Magnetization steps of spins 1/2 on a 14-site fragment of the honeycomb lattice

All 14 sites have spin s = 1/2. H = Σ J Sᵢ·Sⱼ over 15 bonds:
J = 1 on 1–2, 1–6, 2–7, 3–4, 3–8, 4–9, 5–6, 6–11, 7–8, 7–12, 8–13, 9–10, 9–14, 11–12, 13–14
Bound the lowest energy E(S) of each total spin. With M the total Sᶻ, which M are provably the ground state's in H − hM?

Bounds on E(S) are rounded outwards (lower ones down, upper ones up), and the largest ε is rounded up. Gaps, steps and percentages come from the printed numbers.

The polarized state has E(7) = 15×0.25 = 3.75. A magnon Σ uᵢS⁻ᵢ lowers this by ε if εuᵢ = Σⱼ J sⱼ(uᵢ − uⱼ). Here Σⱼ J sⱼ is 1 on {1,2,3,4,11,12,13,14}, 0.5 on {5,10} and 1.5 on {6,7,8,9}, which leads to ε(ε − 1/2)²(ε − 1)(ε − 3/2)²(ε² − 2ε + 1/2)(ε² − 3ε + 7/4)(ε⁴ − 5ε³ + (29/4)ε² − (5/2)ε + 1/8) = 0. The largest ε is the top root of ε⁴ − 5ε³ + (29/4)ε² − (5/2)ε + 1/8, just under 2.44. Magnons are bosons whose hard cores and SᶻSᶻ repulsion (J > 0) only raise the energy, so E(7 − k) ≥ 3.75 − 2.44k, and ε is the saturation field.

For S = 1, split H − 0.2M into solvable pieces, whose minima add up to a lower bound. S(A) sums the spins on the sites A, and a ⊗ b → c gives the sizes of two spins and of their sum. M′ is a piece's own M:
  0.2 S₁·S₂ − 0.2M′ is least at 1/2 ⊗ 1/2 → 0: 0.2×(−0.75) − 0.2×0 = −0.15; likewise S₃·S₄, S₁₁·S₁₂ and S₁₃·S₁₄
  0.2 S₅·S₆ − 0.2M′ is least at 1/2 ⊗ 1/2 → 0: 0.2×(−0.75) − 0.2×0 = −0.15; likewise S₉·S₁₀
  0.2 S₇·S₈ − 0.2M′ is least at 1/2 ⊗ 1/2 → 0: 0.2×(−0.75) − 0.2×0 = −0.15
  0.2 S₁·S(2,6) is least at 1/2 ⊗ 1 → 1/2: 0.2×(−1) = −0.2; likewise S₄·S(3,9), S₁₁·S(6,12) and S₁₄·S(9,13)
  0.6 S₂·S(1,7) is least at 1/2 ⊗ 1 → 1/2: 0.6×(−1) = −0.6; likewise S₃·S(4,8), S₁₂·S(7,11) and S₁₃·S(8,14)
  0.8 S₆·S(1,5,11) is least at 1/2 ⊗ 3/2 → 1: 0.8×(−1.25) = −1; likewise S₉·S(4,10,14)
  0.4 S₇·S(2,8,12) is least at 1/2 ⊗ 3/2 → 1: 0.4×(−1.25) = −0.5; likewise S₈·S(3,7,13)
Bonds in several pieces get their full J: 0.6 + 2×0.2 = 1 on 1–2; 0.8 + 0.2 = 1 on 1–6, 5–6; 0.6 + 0.4 = 1 on 2–7; 2×0.4 + 0.2 = 1 on 7–8 (and bonds equivalent by symmetry). The pieces' fields total 0.2 on every site. The sum is −4×0.15 − 2×0.15 − 0.15 − 4×0.2 − 4×0.6 − 2×1 − 2×0.5 = −7.25, so at M = S, E(S) ≥ −7.25 + 0.2S.

A moment bound minimizes ⟨H⟩ requiring only ⟨O†O⟩ ≥ 0 for spin polynomials O of a given degree (at degree 3, scalars and vectors on connected sites), and that S² acts as S(S+1) in the moments used. From degree 2 it also uses two facts about a sector's lowest state: ⟨[H, Sᵢ·Sⱼ×Sₖ]⟩ = 0, and ⟨[O, [H, O]]⟩ ≥ 0 for O = Σ c Sᵢ·Sⱼ. At S = 1 the sizes are 28 (<0.1 s), 618 (0.9 s) and 877 (1 s) moments. Certified bounds on E(S), with the pieces retuned for each S:
S | multiplets | magnons ≥ | pieces ≥ | degree 1 ≥ | degree 2 ≥ | degree 3 ≥ | trial ≤
6 | 13 | 1.310 | 1.250 | −5.819 | 1.310 | 1.310 | 1.311
5 | 77 | −1.130 | −1.200 | −7.577 | −0.975 | −0.907 | −0.877
4 | 273 | −3.570 | −3.575 | −8.968 | −3.047 | −2.982 | −2.960
3 | 637 | −6.010 | −5.750 | −10.005 | −4.569 | −4.506 | −4.474
2 | 1001 | −8.450 | −6.850 | −10.705 | −5.561 | −5.485 | −5.392
1 | 1001 | −10.890 | −7.050 | −11.094 | −6.206 | −6.175 | −6.161
0 | 429 | −13.330 | −7.250 | −11.251 | −6.350 | −6.336 | −6.333

Relative to the spectrum's width, about 3.75 + 6.333 = 10.083, the worst gaps to the trial energies are 69% for magnons (at S = 0), 14% for pieces (at S = 2), 71% for degree 1 (at S = 6), 1.7% for degree 2 (at S = 2) and 0.92% for degree 3 (at S = 2).

M = S is lowest wherever its trial energy − hS is below the lower bound − hS′ of every other spin S′. That proves these steps below saturation:
  M = 0 between h = 0 and −6.175 + 6.333 = 0.158
  M = 1 between h = −6.161 + 6.336 = 0.175 and −5.485 + 6.161 = 0.676
  M = 2 between h = −5.392 + 6.175 = 0.783 and −4.506 + 5.392 = 0.886
  M = 3 between h = −4.474 + 5.485 = 1.011 and −2.982 + 4.474 = 1.492
  M = 4 between h = −2.96 + 4.506 = 1.546 and −0.907 + 2.96 = 2.053
  M = 5 between h = −0.877 + 2.982 = 2.105 and 1.31 + 0.877 = 2.187
  M = 6 between h = 1.311 + 0.907 = 2.218 and 3.75 − 1.311 = 2.439
The widest of these, at 4/7 of the full M, spans 21% of the saturation field. The graph is bipartite, so Lieb–Mattis gives S = 0 at h = 0 without any numerics.